Moment hierarchy for the spin-1/2 Heisenberg model on a bond-depleted simple cubic lattice, J = (1, 0.6, 0.5)

Spins 1/2 sit on an infinite simple cubic lattice with 1/3 of its bonds removed. Its 3D cell has four sites (A1, A2, B, C), and C(−1,0,0) is C shifted by (−1,0,0) cells. Each cell's eight bonds form three symmetry classes:
class 1, J₁ = 1: B–C, B–C(−1,0,0) (making chains)
class 2, J₂ = 0.6: A1–A2, A1–A2(−1,0,0), A1–A2(0,−1,0), A1–A2(−1,−1,0) (making sheets)
class 3, J₃ = 0.5: A1–B, A2–B(0,0,−1) (making three-site paths)
H = Σ J Sᵢ·Sⱼ counts each bond once, with ħ = 1. Bound the ground-state energy per site, e.

Bounds and proved ranges are rounded outwards (lower ends down, upper ends up), and a tiny safety margin can shift even round values. Gaps and percentages come from the printed numbers.

Let c₁, c₂, c₃ be the means of ⟨S·S⟩ over each class. Then e = 0.5 c₁ + 0.6 c₂ + 0.25 c₃. Squares give a first bound. Their four-spin terms cancel by S×S = iS, and an unbonded pair is given its extreme S·S.
Let S be A1's spin, and L₂ the sum over A2, A2(−1,0,0), A2(0,−1,0), A2(−1,−1,0) and L₃ the spin of B. For U = −3.1 S − 0.5 L₂ − 0.2 L₃ + iS×(L₂ + 0.3 L₃) and V = 1.6 + S·(L₂ + 0.3 L₃),
  0 ≤ U†·U + V² = 9.7675 + 10.5 S·L₂ + 3.85 S·L₃ + L₂² + 0.65 L₂·L₃ + 0.1075 L₃².
On average S·L₂ = 4c₂, S·L₃ = c₃, L₂² ≤ 6, L₂·L₃ ≤ 1 and L₃² = 0.75, so 42c₂ + 3.85 c₃ ≥ −16.498125.
Let S be B's spin, and L₁ the sum over C, C(−1,0,0) and L₃ the sum over A1, A2(0,0,1). For U = −2.2 S − 0.5 L₁ − 0.2 L₃ + iS×(L₁ + 0.3 L₃) and V = 1.1 + S·(L₁ + 0.3 L₃),
  0 ≤ U†·U + V² = 4.84 + 6.8 S·L₁ + 2.65 S·L₃ + L₁² + 0.65 L₁·L₃ + 0.1075 L₃².
On average S·L₁ = 2c₁, S·L₃ = 2c₃, L₁² ≤ 2, L₁·L₃ ≤ 1 and L₃² ≤ 2, so 13.6 c₁ + 5.3 c₃ ≥ −7.705.
Multiplying by 1/70 and 0.03676 and adding gives e ≥ −0.51893 + R, with the remainder R = 0.00007 c₁ + 0.00018 c₃ (rounded away from zero). Since c₁ ≥ −3/4 and c₃ ≥ −3/4, R ≥ −0.00019. So e ≥ −0.5192.

Any state bounds e from above. These repeat a unit along the given cell vectors, perhaps with commuting or disjoint gates on top, so that interval arithmetic can evaluate them on the infinite lattice.
optimized unit | repeated by | e ≤
eight unentangled spins | (1,1,2) (1,0,0) (0,1,0) | −0.3375 + 10⁻⁶
eight spins with 16 commuting gates exp(−iθSᶻSᶻ), one a bond, in local axes | (1,1,2) (1,0,0) (0,1,0) | −0.4442
one 16-site cluster | (1,1,2) (1,1,0) (1,−1,0) | −0.4172
one 16-site cluster joined by four 4-site gates | (1,1,2) (1,1,0) (1,−1,0) | −0.4516

The matrix ⟨P†Q⟩ over any list of operators is positive semidefinite in every state. A ground state averaged over symmetries keeps its energy, so entries can be equated under translations and 4 point operations, and many vanish or coincide by spin symmetries and time reversal. Optimizing over the remaining entries, or moments, is a semidefinite program, whose dual certificate is verified in interval arithmetic. Lists are centred on A1, B and C, with 1 included, and reach is the sum of an operator's sites' distances from the centre, in bonds. For example, with A1, A2, B as sites 0 to 2, the matrix's real part, summed over components, includes
P \ Q | S₀ | S₁ | S₂ | iS₀×S₁ | iS₀×S₂
S₀ | 3/4 | c₂ | c₃ | −c₂ | −c₃
S₁ | c₂ | 3/4 | ⟨S₁·S₂⟩ | c₂ | 0
S₂ | c₃ | ⟨S₁·S₂⟩ | 3/4 | 0 | c₃
iS₀×S₁ | −c₂ | c₂ | 0 | 3/8 − (1/2)c₂ | (1/2)⟨S₁·S₂⟩
iS₀×S₂ | −c₃ | 0 | c₃ | (1/2)⟨S₁·S₂⟩ | 3/8 − (1/2)c₃

rung | operators added (how many at each centre) | moments | e ≥ | relative gap to −0.4516 | uncertified c₁, c₂, c₃ | seconds
1 | Sᵢ to reach 1 (6+5+3) | 12 | −1.0126 | 124% | −0.75, −0.75, −0.75 | <0.1
2 | Sᵢ to reach 2 (21+15+9) | 61 | −1.0126 | 124% | −0.75, −0.75, −0.75 | <0.1
3 | Sᵢ·Sⱼ on bonds to reach 3 (24+14+8) | 146 | −0.6794 | 50% | −0.55, −0.50, −0.42 | <0.1
4 | Sᵢ×Sⱼ on bonds to reach 3 (24+14+8) | 315 | −0.5029 | 11% | −0.45, −0.35, −0.26 | <0.1
5 | rank-2 SᵢSⱼ on bonds to reach 3 (24+14+8) | 315 | −0.5029 | 11% | −0.45, −0.35, −0.26 | <0.1
6 | products of spins two steps apart to reach 2 (75+48+21) | 1004 | −0.4877 | 8.0% | −0.45, −0.35, −0.22 | 0.5
7 | three-spin products to reach 3 (116+64+28) | 1004 | −0.4809 | 6.5% | −0.44, −0.34, −0.23 | 0.9
8 | Sᵢ to reach 3 (55+41+23); Sᵢ×Sⱼ on bonds to reach 5 (70+52+26); three-spin products to reach 4 (132+64+28) | 4062 | −0.4763 | 5.5% | −0.43, −0.34, −0.23 | 17
Rank 2 is the symmetric traceless part of the tensor product, and pairs two steps apart get all three products. Three-spin products live on connected triples, as Sᵢ(Sⱼ·Sₖ) and Sᵢ·(Sⱼ×Sₖ). The levels of a two-arm star require 2c₁ ≥ −1, but rungs 1, 2 and 3 have −1.50, −1.50 and −1.10. Rung 4 has −0.90.

Starting from rung 7's −0.4809, each group of operators is either dropped or extended by one shell, and the extensions' gains were used to choose rung 8:
operators | e ≥ if dropped | next reach (how many) | moments | e ≥ if extended
Sᵢ | −0.4839 | 3 (55+41+23) | 2151 | −0.4792
Sᵢ·Sⱼ on bonds | −0.4809 | 5 (70+52+26) | 1720 | −0.4808
Sᵢ×Sⱼ on bonds | −0.4873 | 5 (70+52+26) | 2431 | −0.4785
rank-2 SᵢSⱼ on bonds | −0.4809 | 5 (70+52+26) | 3147 | −0.4809
products of spins two steps apart | −0.4832 | not run | – | –
three-spin products | −0.4877 | 4 (132+64+28) | 1452 | −0.4806
Dropping three-spin products costs most, 0.0068 or 23% of that rung's gap. Of the extensions that were run, that of Sᵢ×Sⱼ on bonds gains most, 0.0024 or 8.2% of that rung's gap. Adding Sᵢ·Sⱼ on bonds gained 0.3332 at first, but none of that is lost by dropping them now.

Rung 8 raises the −0.5192 worked out above to −0.4763, with a separate certificate that isn't printed. So −0.4763 ≤ e ≤ −0.4516, which is 0.1141 to 0.1388 below the unentangled state's −0.3375. Quantum Monte Carlo on 1024 sites at temperature 1/40 gives an uncertified −0.4594 ± 0.0001, 68% of the way from the lower bound to the upper. Minimizing and maximizing a mean under rung 7 and e ≤ −0.4516 bounds it too.
symmetry-averaged mean | rung 8, uncertified | best trial state | proved range
c₁ | −0.435 | −0.421 | −0.467 to −0.346
c₂ | −0.337 | −0.323 | −0.353 to −0.285
c₃ | −0.227 | −0.189 | −0.376 to −0.027
S·S on A1–C (2 steps) | 0.180 | not run | −0.047 to 0.245
S·S on A1–A1(1,0,0) (2 steps) | 0.214 | not run | ≥ 0.030
S·S on A1–C(−1,−1,−1) (3 steps) | −0.177 | not run | −0.379 to 0.168
S·S on A1–B(1,0,0) (3 steps) | −0.166 | not run | not run
S·S on A1–C(0,−1,0) (4 steps) | 0.176 | not run | not run

At other values of J₃, rung 7 and a state with commuting gates, its repeating unit and angles chosen afresh for each row, give these bounds, beside the rung's uncertified means:
J₃ | e ≥ | e ≤ | relative gap | c₁ | c₂ | c₃ | S·S on A1–C
−0.1 | −0.4474 | −0.4020 | 11% | −0.46 | −0.35 | 0.09 | −0.11
0.1 | −0.4472 | −0.4023 | 11% | −0.46 | −0.35 | −0.09 | 0.09
0.3 | −0.4607 | −0.4215 | 9.3% | −0.45 | −0.35 | −0.17 | 0.16
0.7 | −0.5059 | −0.4704 | 7.5% | −0.42 | −0.33 | −0.27 | 0.21
0.9 | −0.5348 | −0.4996 | 7.0% | −0.40 | −0.32 | −0.31 | 0.22
1.3 | −0.6021 | −0.5661 | 6.4% | −0.37 | −0.31 | −0.36 | 0.23